Spin conditions in density-matrix bounds: MgAl, (5e, 8o)

The bond length is set to 2.51 Å. H is the Coulomb Hamiltonian of 5 electrons in the 8 natural orbitals of a CASSCF/cc-pVTZ solution, averaged equally over ⁴A₂ and ²B₁, with 10 inner orbitals (6 a₁, 2 b₁, 2 b₂) kept full. This finite model is defined by its integrals in double precision, and its lower bounds say nothing about the continuum.

Orbitals (C2v labels; main atomic weights; outer means beyond the valence shells):
1 (a₁): σ; Al 3s 71%, Mg 3s 23%
2 (a₁): nonbonding σ; Mg 3s 50%, Al 3p 25%
3 (b₁): π; Al 3p 83%, Mg 3p 16%
4 (b₂): π; Al 3p 79%, Mg 3p 20%
5 (a₁): nonbonding σ; Al 3p 58%, Mg 3s 20%
6 (b₁): π*; Mg 3p 68%, Al 3p 16%, non-valence 16%
7 (b₂): π*; Mg 3p 67%, Al 3p 21%, non-valence 12%
8 (a₁): outer Al d

The determinant Φ with occupations |21110000⟩ and unpaired spins up lies at −441.4461 hartree. E is H's lowest quartet eigenvalue, in millihartree (mEh) from there, and −E will be called the correlation energy. How much does each way of imposing the spin tighten the lower bound, and can the bounds order the quartet and the doublet of this H?

Energy bounds are rounded outwards (lower ones down, upper ones up). The gaps and percentages that follow come from the printed numbers.

⟨H⟩ is linear in the one- and two-electron density matrices (the moments), so its minimum under conditions that every state obeys is a lower bound, here certified in interval arithmetic. The minimizing moments are called the optimum. With annihilators a, occupations n = a†a and their total N, ⟨B†B⟩ ≥ 0 for any linear combination B of monomials aa (D), a†a† (Q) or a†a (G). For aaa (T1) or a†aa (T2), the three-electron terms cancel in ⟨B†B + BB†⟩ ≥ 0. T2′ is ⟨B†B + CC†⟩ ≥ 0, where C is of type a†aa and B adds single annihilators to it.

Full CI (144 ⁴A₂ functions) gives a state Ψ with the leading weights |21110000⟩ 0.896, |11111000⟩ 0.016, |12100010⟩ 0.014, |12010100⟩ 0.011, |01112000⟩ 0.0093, |10120010⟩ 0.0063 and occupations 1.901, 0.996, 0.980, 0.979, 0.062, 0.033, 0.038, 0.012. Ψ proves E ≤ −49.997 and is numerically exact, so a lower bound's gap to that is its own slack. The lowest doublet (²B₁, led by |22100000⟩ 0.857, |20102000⟩ 0.048) is at most −87.428 and the lowest sextet (⁶A₂, led by |11111000⟩ 0.974, |11001110⟩ 0.0083) is at most 67.5.

With only ⟨X(N − 5)⟩ = 0, for X = 1 or a†a, every spin is admitted, so the doublet caps the bound at −87.428. ⟨X(S_z − 3/2)⟩ = 0 admits every S ≥ 3/2. ⟨S²⟩ = 15/4 on spin-averaged moments admits mixtures, such as 5/8 doublet and 3/8 sextet (5/8×3/4 + 3/8×35/4 = 15/4). Those trial states give 5/8×(−87.428) + 3/8×67.5 ≈ −29.3, which is above E, so this mixture does no harm. One can also fix ⟨S²⟩ together with any S_z of the quartet. In the top component, S_z = 3/2, which is Ψ's and has 4 ↑ and 1 ↓ electrons, ⟨S₋S₊⟩ = 15/4 − 3/2×5/2 = 0, so ⟨XS₊⟩ = 0 as well.

Lower bounds on E, with gaps over the correlation energy (– was not run):
imposed | moments | DQG | DQG+T1 | DQG+T1+T2′ | seconds | ⟨S²⟩ at DQG
no spin | 352 | −111.1 (122%) | −107.4 (115%) | −90.8 (82%) | 0.3/0.6/3.0 | 0.91
S², averaged | 352 | −73.4 (47%) | −66.46 (33%) | −56.73 (13%) | 0.3/0.5/3.1 | 3.75
S_z = 3/2 alone | 876 | −53.66 (7.3%) | −52.11 (4.2%) | – | 1.5/2.6 | 3.78
S², S_z = 1/2 | 876 | −71.5 (43%) | −65.55 (31%) | – | 1.4/2.8 | 3.75
S², S_z = 3/2, S₊ | 876 | −53.49 (7.0%) | −52.03 (4.1%) | −50.083 (0.17%) | 1.6/2.7/17 | 3.75

The top component closes 85% of the averaged DQG gap. In a true quartet, the projection theorem gives that component's n↑, n↓ = n/2 ± 2/5 ⟨s·S⟩ for an orbital with occupation n and spin s. At the DQG optima (uncertified):
orbital | n↑, n↓ in Ψ | top component | averaged n | averaged ⟨s·S⟩ | implied n↑, n↓
1 | 0.979, 0.921 | 0.977, 0.908 | 1.800 | 0.079 | 0.932, 0.868
2 | 0.956, 0.041 | 0.955, 0.047 | 1.089 | 1.065 | 0.971, 0.119
3 | 0.971, 0.009 | 0.960, 0.011 | 0.886 | 1.140 | 0.899, −0.013
4 | 0.972, 0.007 | 0.946, 0.010 | 0.837 | 1.092 | 0.855, −0.018
5 | 0.048, 0.014 | 0.079, 0.015 | 0.286 | 0.341 | 0.279, 0.007
6 | 0.030, 0.003 | 0.032, 0.003 | 0.038 | 0.016 | 0.025, 0.013
7 | 0.035, 0.002 | 0.038, 0.003 | 0.045 | 0.017 | 0.029, 0.016
8 | 0.009, 0.003 | 0.013, 0.003 | 0.020 | 0.001 | 0.010, 0.010
No quartet has n₃↓ = −0.013 or n₄↓ = −0.018.

With S_z = 3/2 alone, the DQG optimum breaks ⟨XS₊⟩ = 0 for X = a†₄↓a₄↑.
term of XS₊ | Ψ | that optimum
a†₁↑a†₄↓a₄↑a₁↓ | 0.001 | 0.001
a†₂↑a†₄↓a₄↑a₂↓ | −0.002 | −0.001
a†₃↑a†₄↓a₄↑a₃↓ | 0.001 | 0.002
n₄↓ − n₄↑n₄↓ | 0.000 | 0.004
a†₄↓a†₅↑a₅↓a₄↑ | 0.000 | 0.003
a†₄↓a†₆↑a₆↓a₄↑ | 0.000 | 0.000
a†₄↓a†₇↑a₇↓a₄↑ | 0.000 | 0.000
a†₄↓a†₈↑a₈↓a₄↑ | 0.000 | 0.000
sum | 0.000 | 0.009

Even in the top component, the DQG optimum violates T1, for example on orbitals 2, 5 [nonbonding σ] and 6 [π*]. For B = a₆↑a₅↑a₂↑ (braces are anticommutators), {B†, B} = n₂↑n₅↑n₆↑ + (1−n₂↑)(1−n₅↑)(1−n₆↑) = 1 − n₂↑ − n₅↑ − n₆↑ + n₂↑n₅↑ + n₂↑n₆↑ + n₅↑n₆↑ has the mean 0.008 in Ψ, but −0.005 in that optimum. Alone, this inequality gives E ≥ −53.45, closing 1.1% of the gap.

There too, the DQG optimum violates T2, for example on orbitals 4 [π] and 7 [π*]. For B = a†₄↓a₇↑a₄↑, {B†, B} = n₄↑(1−n₄↓)n₇↑ + (1−n₄↑)n₄↓(1−n₇↑) = n₄↓ − n₄↑n₄↓ + n₄↑n₇↑ − n₄↓n₇↑ has the mean 0.002 in Ψ, but −0.006 in that optimum. Alone, this inequality gives E ≥ −53.24, closing 7.2% of the gap.

With averaged moments, the DQG optimum violates T1, for example on orbitals 1 [σ], 3 [π] and 5 [nonbonding σ]. Take B₁ = a₅↓a₃↑a₁↑ and B₂ = a₅↑a₃↓a₁↑.
rounded mean of | averaged Ψ | DQG
{B₁†, B₁} = n₁↑n₃↑n₅↓ + (1−n₁↑)(1−n₃↑)(1−n₅↓) = 1 − n₁↑ − n₃↑ − n₅↓ + n₁↑n₃↑ + n₁↑n₅↓ + n₃↑n₅↓ | 0.023 | 0.017
{B₂†, B₂} = n₁↑n₃↓n₅↑ + (1−n₁↑)(1−n₃↓)(1−n₅↑) | 0.020 | 0.012
{B₁†, B₂} = [n₁↑ + (1−n₁↑)]a†₃↑a†₅↓a₅↑a₃↓ = a†₃↑a†₅↓a₅↑a₃↓ | 0.005 | 0.042
In the last column the cross term's size exceeds the Cauchy–Schwarz limit √(0.017×0.012) = 0.014. For B = B₁ − B₂, ⟨B†B + BB†⟩ = 0.017 + 0.012 − 2×0.042 = −0.055, against 0.033 in the averaged Ψ.

The doublet is bounded with averaged moments and ⟨S²⟩ = 3/4. With the top component's bounds and the two trial energies, that encloses its height above the quartet.
conditions | doublet ≥ | at least | at most
DQG | −110.8 | −110.8 − (−49.997) = −60.803 | −87.428 − (−53.49) = −33.938
DQG+T1 | −107.08 | −107.08 − (−49.997) = −57.083 | −87.428 − (−52.03) = −35.398
DQG+T1+T2′ | −89.85 | −89.85 − (−49.997) = −39.853 | −87.428 − (−50.083) = −37.345
DQG proves that the doublet is the lower of the two in these orbitals, and the last rung pins the splitting to a width of 2.508, or 6.7% of the trial energies' difference.